Bottom of the lowest band, from local energies, in a hexagonal lattice with space group P3̄m1

A particle in the infinite continuum has H = −∇² + V, where

V = −0.8 C₁ − 0.2 C₂
C₁ = cos z
C₂ = cos(x − z) + cos(y + z) + cos(x − y + z)

The coordinates are the phases bᵢ·r of the cell's reciprocal basis, so ∇² = ∂x² + ∂x∂y + ∂y² + 0.5∂z², with energies in units of ħ²b₁²/2m. Reciprocal vectors G = (h, j, l) have integer entries, and |G|² = h² + hj + j² + 0.5l². Bound the least energy E₀, which is measured from V's mean.

Bounds are rounded outwards (lower ones down, upper ones up). Percentages come from the printed numbers.

Term by term, V ≥ v = −(0.8×1 + 0.2×3) = −1.4. To improve on E₀ ≥ −1.4, write H = (∇ + ∇S)†·(∇ + ∇S) + ε, with S real and periodic. Here ε = V + ∇²S − |∇S|² is the local energy of exp(−S). The first term is nonnegative and annihilates exp(−S), so min ε ≤ E₀ ≤ max ε (Barta).

Build S from C₁ and C₂. Each symmetrized wave C below has −∇²C = tC, so its coefficient in ∇Cᵢ·∇Cⱼ is that in CᵢCⱼ times (tᵢ + tⱼ − t)/2.

wave | t | size at most
C₁ | 0.5 | 1
C₂ | 1.5 | 3
C₃ = cos x + cos y + cos(x − y) | 1 | 3
C₄ = cos 2z | 2 | 1
C₅ = cos(2x − y) + cos(x − 2y) + cos(x + y) | 3 | 3
C₆ = cos(x + 2z) + cos(y − 2z) + cos(x − y − 2z) | 3 | 3
C₇ = cos(x − 2z) + cos(y + 2z) + cos(x − y + 2z) | 3 | 3
C₈ = cos(2x − 2z) + cos(2y + 2z) + cos(2x − 2y + 2z) | 6 | 3

C₁² = 1/2 + (1/2) C₄, so |∇C₁|² = 1/4 − (1/4) C₄
C₁C₂ = (1/2) C₃ + (1/2) C₇, so ∇C₁·∇C₂ = (1/4) C₃ − (1/4) C₇
C₂² = 3/2 + C₅ + C₆ + (1/2) C₈, so |∇C₂|² = 9/4 − (3/4) C₈

For S = s₁C₁ + s₂C₂, ε has mean −0.25 s₁² − 2.25 s₂², and its terms include C₁ times −0.8 − 0.5 s₁ and C₂ times −0.2 − 1.5 s₂.

The coefficients −1.6 and −2/15 would make ∇²S cancel V. Tuned for a term-by-term estimate, S = −0.11 C₁ − 0.13 C₂ gives
ε = −0.04105 − 0.745 C₁ − 0.005 C₂ − 0.00715 C₃ + 0.003025 C₄ + 0.00715 C₇ + 0.012675 C₈.
The waves add up to at most 0.8440 in size, so E₀ ≥ −0.886.

Tuned for the true minimum, S = −0.55 C₁ − 0.13 C₂ gives
ε = −0.11365 − 0.525 C₁ − 0.005 C₂ − 0.03575 C₃ + 0.075625 C₄ + 0.03575 C₇ + 0.012675 C₈.
At (0, π/2, 0), ε ≈ −0.581, and subdivision proves −0.610 ≤ ε ≤ 0.55 everywhere.

Since min ε is concave in S, it can be maximized numerically, and then proved by subdivision. The listed waves join S in order of their terms' sizes in the last ε above. The shortfall is measured from the upper end of −0.43656 ≤ E₀ ≤ −0.43655, which Ritz's method and a Schur complement give in 770 fully symmetric functions (the ground state is positive, so it has that symmetry).

waves in S | rounded coefficients of C₁, C₂ | E₀ ≥ | relative shortfall | time
C₁ and C₂ | −0.55, −0.13 | −0.609 | 40% | 45 ms
+ C₃, C₇ | −0.80, −0.12 | −0.519 | 19% | 0.2 s
+ C₄, C₅, C₆, C₈ | −0.94, −0.11 | −0.471 | 7.9% | 1.1 s
+ 8 more from the previous row's ε | −1.1, −0.11 | −0.4451 | 2.0% | 0.5 s

Add one wave to C₁ and C₂ and optimize again. C₃ with a rounded coefficient of −0.072 gives E₀ ≥ −0.530 (removing 46% of the shortfall), C₄ with 0.051 gives −0.589 (12%), C₅ with −0.0053 gives −0.598 (6.4%), C₆ with 0.011 gives −0.594 (8.7%), C₇ with 0.021 gives −0.541 (39%) and C₈ with 0.0034 gives −0.593 (9.3%).

Second-order perturbation theory gives −0.8²×(1/2)/0.5 − 0.2²×(3/2)/1.5 ≈ −0.6800, which is provably too low, by about 56% of |E₀|.